Density-matrix conditions for an acyclic C₉H₁₁ non-Kekulé triradical in the Hubbard model

The molecule is C₉H₁₁, with the SMILES [CH2]C(=C)C(C=C)=C([CH2])[CH2]. Its nine carbons, numbered in that order, have one π orbital each, and the eight bonds are 1–2–3, 4–5–6, 7–8, 2–4, 4–7 and 7–9. The Hamiltonian is H = −t Σ hᵢⱼ + U Σ nᵢ↑nᵢ↓, where hᵢⱼ = Σσ (c†ᵢσ cⱼσ + h.c.) hops along a bond. Here t = 1 and U = 8, so energies are in units of t.

We bound E₀, the lowest energy of this finite lattice model with nine π electrons and any spin, by minimizing ⟨H⟩ under conditions that every two-electron density matrix obeys. The dual solutions are verified in interval arithmetic.

Bounds are rounded outwards (lower ones down, upper ones up, after a tiny safety margin that can shift even round values). Gaps, gains and their percentages come from the printed numbers.

The Hückel levels are ±2.175, ±1.414, ±1.126 and 0 (three times), so nine free electrons leave an open shell, with three in the three orbitals at 0. The best determinant found, with Sᶻ = 3/2, gives E₀ ≤ −1.960 and a Lanczos vector of spin 3/2 over 15,876 determinants gives E₀ ≤ −2.529, a correlation energy of 0.569.

Averaged over spin rotations and the eight permutations of the atoms that preserve H, the one- and two-electron density matrices have 454 distinct entries, which fix ⟨H⟩ and are tied by ⟨Σnᵢ⟩ = 9 and ⟨c†c(Σnᵢ − 9)⟩ = 0. Condition D asks for ⟨A†A⟩ ≥ 0 for every combination A of products cc, which gives blocks of 45 singlet and 36 triplet pairs. Alone, it lets all 36 electron pairs take the ground state of two electrons with the one-body terms divided by 8. That energy is at least −0.4621 for a singlet and −0.4487 for a triplet, so E₀ ≥ 36×(−0.4621) = −16.6356. This puts 7.17 electrons in one orbital.

Q does the same for c†c†, and G for c†c less a constant, with 81 charge and 81 spin operators. T1 and T2 ask for ⟨A†A + AA†⟩ ≥ 0 with A made of ccc or of c†cc, in which three-electron terms cancel; T2 has 729 spin-½ and 324 spin-3/2 operators. Symmetry splits the blocks further.

conditions | largest block | seconds | E₀ ≥ | gap/correlation energy
DQ | 20 | 0.4 | −5.004 | 435%
DG | 31 | 1.0 | −2.989 | 81%
DQG | 31 | 1.3 | −2.955 | 75%
DQG + T1 | 74 | 4.1 | −2.732 | 36%
DQG + T2 terms within a bond | 31 | 1.4 | −2.914 | 68%
DQG + T2 terms on any two atoms | 83 | 2.5 | −2.662 | 23%
DQG + T1 + T2 | 227 | 35 | −2.583 | 9.5%
DQG at Sᶻ = ½, without the spin average | 61 | 9.8 | −2.940 | 72%

The optima found violate the missing conditions by these lowest eigenvalues, for A with a unit vector of coefficients over distinct products of spin orbitals.

optimum | Q (singlet, triplet) | G (charge, spin) | T1 (spin ½, 3/2) | T2 (spin ½, 3/2)
D | −3.2, −3.2 | −10, −25 | −3.4, −3.4 | −25, −25
DQ | imposed | −0.84, −0.73 | −0.26, −0.16 | −0.88, −1.0
DG | −0.027, −0.0094 | imposed | −0.10, −0.053 | −0.13, −0.094
DQG | imposed | imposed | −0.093, −0.060 | −0.13, −0.11
DQG + T1 | imposed | imposed | imposed | −0.037, −0.051

A most violated T2 operator at the DQG optimum has 3%, 31% and 66% of its weight on one, two and three atoms. Of the 0.372 that T1 and T2 gain together, T1 alone brings 60% and T2 within bonds 11%. Taking one block out of DQG lowers its unrounded bound by 0.334 for G's spin block, 0.122 for G's charge block, 0.033 for D's singlets and 0.033 for Q's singlets, and by under 0.001 for D's triplets or Q's triplets. Some of the uncertified optimal moments compare with the symmetry-averaged trial state's as follows.

moment | DQ | DQG | all five | trial state
⟨n₁↑n₁↓⟩ | 0.021 | 0.021 | 0.020 | 0.019
⟨n₂↑n₂↓⟩ | 0.037 | 0.048 | 0.051 | 0.049
⟨n₄↑n₄↓⟩ | 0.028 | 0.044 | 0.047 | 0.044
⟨n₅↑n₅↓⟩ | 0.033 | 0.039 | 0.039 | 0.038
⟨n₆↑n₆↓⟩ | 0.025 | 0.023 | 0.023 | 0.024
⟨h₁₂⟩ | 0.948 | 0.660 | 0.625 | 0.626
⟨h₂₄⟩ | 0.584 | 0.595 | 0.539 | 0.489
⟨h₄₅⟩ | 0.791 | 0.643 | 0.576 | 0.524
⟨h₅₆⟩ | 1.208 | 0.765 | 0.749 | 0.775
⟨S₁·S₂⟩ | −1.064 | −0.447 | −0.402 | −0.407
⟨S₂·S₄⟩ | −0.446 | −0.306 | −0.276 | −0.252
⟨S₄·S₅⟩ | −0.798 | −0.369 | −0.333 | −0.292
⟨S₅·S₆⟩ | −1.491 | −0.571 | −0.539 | −0.571
natural occupation 4 | 1.000 | 1.000 | 1.000 | 1.000
natural occupation 5 | 1.000 | 1.000 | 1.000 | 1.000
natural occupation 6 | 1.000 | 1.000 | 0.999 | 1.000

As U varies, the first three rungs give these lower bounds.

U | best determinant | trial spin | E₀ ≤ | DQ | DG | DQG | last gap/correlation energy
−4 | −20.527 | 1/2 | −21.522 | −144.001 | −22.805 | −22.724 | 121%
1 | −7.618 | 3/2 | −7.729 | −8.154 | −7.799 | −7.785 | 50%
2 | −5.959 | 3/2 | −6.337 | −7.358 | −6.539 | −6.499 | 43%
4 | −3.693 | 3/2 | −4.390 | −6.290 | −4.782 | −4.731 | 49%
8 | −1.960 | 3/2 | −2.529 | −5.004 | −2.989 | −2.955 | 75%
16 | −0.995 | 3/2 | −1.320 | −3.641 | −1.666 | −1.656 | 103%